Delsarte–Yudin and Cohn–Woo three-point bounds for 27 particles on the sphere S³ with the Coulomb repulsion 1/r

N = 27 classical particles lie on the unit sphere in ℝ⁴, and r is the chord between two. The energy E sums 1/r over all 351 pairs, and E₀ is its minimum.

Bounds are rounded outwards (lower ones down, upper ones up). The percentages that pairs and triples leave or close come from the printed bounds.

With t = x·y = 1 − r²/2, a pair has f(t) = 1/(2 − 2t)^(1/2). The zonal polynomials of S³ are P₁ = t, P₂ = (4t² − 1)/3, P₃ = 2t³ − t, P₄ = (16t⁴ − 12t² + 1)/5, P₅ = (16t⁵ − 16t³ + 3t)/3, P₆ = (64t⁶ − 80t⁴ + 24t² − 1)/7, … By the addition theorem, each structure factor S_k = 1 + (2/27) Σ_pairs P_k(t) is a sum of squares. For h = Σ c_k P_k,
E = 364.5 c₀ − 13.5 h(1) + Σ_pairs (f − h) + 13.5 Σ_(k≥1) c_k S_k,
so E₀ ≥ 364.5 c₀ − 13.5 h(1) if h ≤ f and c₁, c₂, … ≥ 0.

Where should h touch f? The uniform moments are ⟨t^j⟩ = 0, 1/4, 0, 1/8, 0, 5/64, … If S₁ to S_m vanished, a particle's 26 partners would have Σ t^j = 27⟨t^j⟩ − 1 = −1, 23/4, −1, 19/8, −1, 71/64, … up to j = m. Rule m, the Gauss or Radau quadrature for these sums, puts w partners at each root t of a polynomial. As f's derivatives are nonnegative, its Hermite interpolant there is an h ≤ f. Each has c_k ≥ 0, and proves E₀ ≥ 13.5 Σ w f. The last column is the rule's own 1 + Σ w P_(m+1)(t), which no real configuration can make negative. All entries are calculated from the unrounded t and w.
m | polynomial | t (w) | f(t) | lower bound | S_(m+1)
1 | 26t + 1 | −1/26 (26) | 0.6939 | 243.5 | −7.6
2 | (t + 1)(100t − 19) | −1 (4.99), 0.190 (21.01) | 0.5000, 0.7857 | 256.5 | −7.7
3 | 88t² + 12t − 19 | −0.538 (12.18), 0.401 (13.82) | 0.5702, 0.9140 | 264.29 | −3.2
4 | (t + 1)(114t² − 14t − 19) | −1 (1.61), −0.351 (13.27), 0.474 (11.12) | 0.5000, 0.6083, 0.9752 | 266.230 | −2.2
5 | 26t³ + 12t² − 9t − 2 | −0.779 (4.63), −0.193 (11.8), 0.511 (9.57) | 0.5301, 0.6473, 1.011 | 266.871 | 0.89
At m = 6 the rule needs w = −8.1 at t = −1. Rule 5 has S₇ = 4.5, S₈ = 0.75, S₉ = −1.4, S₁₀ = 1.3, S₁₁ = 0.99. Imposing S_k ≥ 0 up to k = 20 gives 266.931.

For an explicit h of degree 5, round the nodes to −0.8, −0.8, −0.2, −0.2, 0.5, 0.5 (doubled where h is tangent). Calculated unrounded and shown to 5 decimals, f's divided differences are
order 0: 0.52705, 0.52705, 0.6455, 0.6455, 1, 1
order 1: 0.1464, 0.19742, 0.26896, 0.50643, 1
order 2: 0.08503, 0.11923, 0.33925, 0.7051
order 3: 0.05701, 0.16925, 0.52264
order 4: 0.08634, 0.27184
order 5: 0.14269
h = 0.52705 + 0.1464(t + 0.8) + 0.08503(t + 0.8)² + 0.05701(t + 0.8)²(t + 0.2) + 0.08634(t + 0.8)²(t + 0.2)² + 0.14269(t + 0.8)²(t + 0.2)²(t − 0.5)
= 0.70627 + 0.34562t + 0.25309t² + 0.27534t³ + 0.30038t⁴ + 0.14269t⁵
= 0.80709 + 0.52789 P₁ + 0.35878 P₂ + 0.20902 P₃ + 0.09387 P₄ + 0.02676 P₅.
Here f − h = (t + 0.8)²(t + 0.2)²(t − 0.5)² f⁽⁶⁾(ξ)/720 ≥ 0, h(1) = 2.0234 and E₀ ≥ 266.86.

Could real particles follow rule 5? Call its shells A, B, C. The polynomials ℓ_a = Σ ℓ_ak P_k that are 1 on shell a and 0 on the others are 0.2002 − 0.4202 P₁ + 0.9925 P₂, 0.3588 − 0.6503 P₁ − 1.8182 P₂, 0.441 + 1.0706 P₁ + 0.8257 P₂. Sums of their products would be uniform averages, so a pair in shell c, at t, would carry 27 Σ ℓ_ak ℓ_bk P_k(t)/n_k − ℓ_a(1)δ_bc − ℓ_b(1)δ_ac triangles with the other sides a and b, where n_k = 1, 4, 9 counts harmonics. The table uses the unrounded t and ℓ, and takes each triangle on one of its sides.
ab on c | Gram determinant | count
AA on A | −1.767 | 0.015
AB on A | −0.486 | 0.035
AC on A | 0.145 | 3.583
BB on A | 0.26 | 5.972
BC on A | 0.249 | 5.79
CC on A | −0.536 | 0.198
BB on B | 0.873 | 4.332
BC on B | 0.702 | 4.121
CC on B | 0.34 | 3.177
CC on C | 0.484 | 4.559
The count is positive, although a negative determinant forbids the triangle, for AA on A, AB on A and CC on A.

For three distinct particles x, y, z let u = x·y, v = x·z, p = y·z − uv and q = (1 − u²)(1 − v²). The zonal polynomials of the azimuths about x become Q₀ = 1, Q₁ = p, Q₂ = (3p² − q)/2, Q₃ = (5p³ − 3pq)/2, Q₄ = (35p⁴ − 30p²q + 3q²)/8, Q₅ = (63p⁵ − 70p³q + 15pq²)/8, … Averaged over triples, M_k[i, j] = 25⟨u^i v^j Q_k⟩ + ⟨u^(i+j) (1 − u²)^k⟩ is positive semidefinite, by the same addition theorem, and the Gram determinant requires q ≥ p². A semidefinite program adds this up to total degree D, and interval arithmetic verifies its bound.
D | moments | nearest shells t (w) with w > 0.06, uncertified | lower bound | seconds
10 | 66 | −0.81 (3.6), −0.4 (4.9), −0.1 (8.2), 0.52 (9.2) | no gain | 0.5
12 | 101 | …, −0.36 (5.7), −0.1 (6.9), 0.1 (0.5), 0.5 (3.2), 0.53 (6) | 266.941 | 0.9
14 | 146 | …, −0.31 (6.4), −0.07 (5.8), 0.29 (0.5), 0.52 (8.7), 0.61 (0.3) | 266.964 | 3.7
16 | 203 | …, −0.37 (4.4), −0.21 (5.4), 0.02 (3.2), 0.38 (1), 0.53 (8.2) | 266.990 | 24

The best of 1000 numerical descents has, numerically, 6 kinds of site (6 + 6 + 6 + 6 + 2 + 1), with t from −0.909 to 0.651. Its verified energy gives 266.990 ≤ E₀ ≤ 267.110. Random positions average 297.94, so the correlation energy (the amount that the upper bound saves) is 30.83. Pairs alone leave 0.58% of the correlation energy. Triples close 0% of that at D = 10, 5.6% at D = 12, 18.4% at D = 14 and 33.0% at D = 16, leaving 0.39%.

At D = 16 the gain over pairs (uncertified) falls to 13% without M₁, 29% without M₂, 29% without M₃, 69% without M₄ and 51% without M₅. It stays above 95% without any one of q ≥ p² and M₀. These tests don't cover the other constraints. S₁ to S₉ are 0, 0.00011, 0, 0.0046, 0.00017, 1.4, 3.5, 0.51, 0.22 in the relaxed optimum (where 0 means under 10⁻⁴) and 1.7×10⁻⁷, 0.00024, 0.0033, 0.026, 0.0069, 1.6, 3.2, 0.56, 0.24 in the trial. On the trial, the certificate's slack comes from penalized triangles (26%), M₄ (20%), M₃ (19%), M₅ (13%), M₂ (9%) and smaller terms (13%). No pair's slack can exceed the gap, so interval bounds on it show that a ground state has every r ≥ 0.4.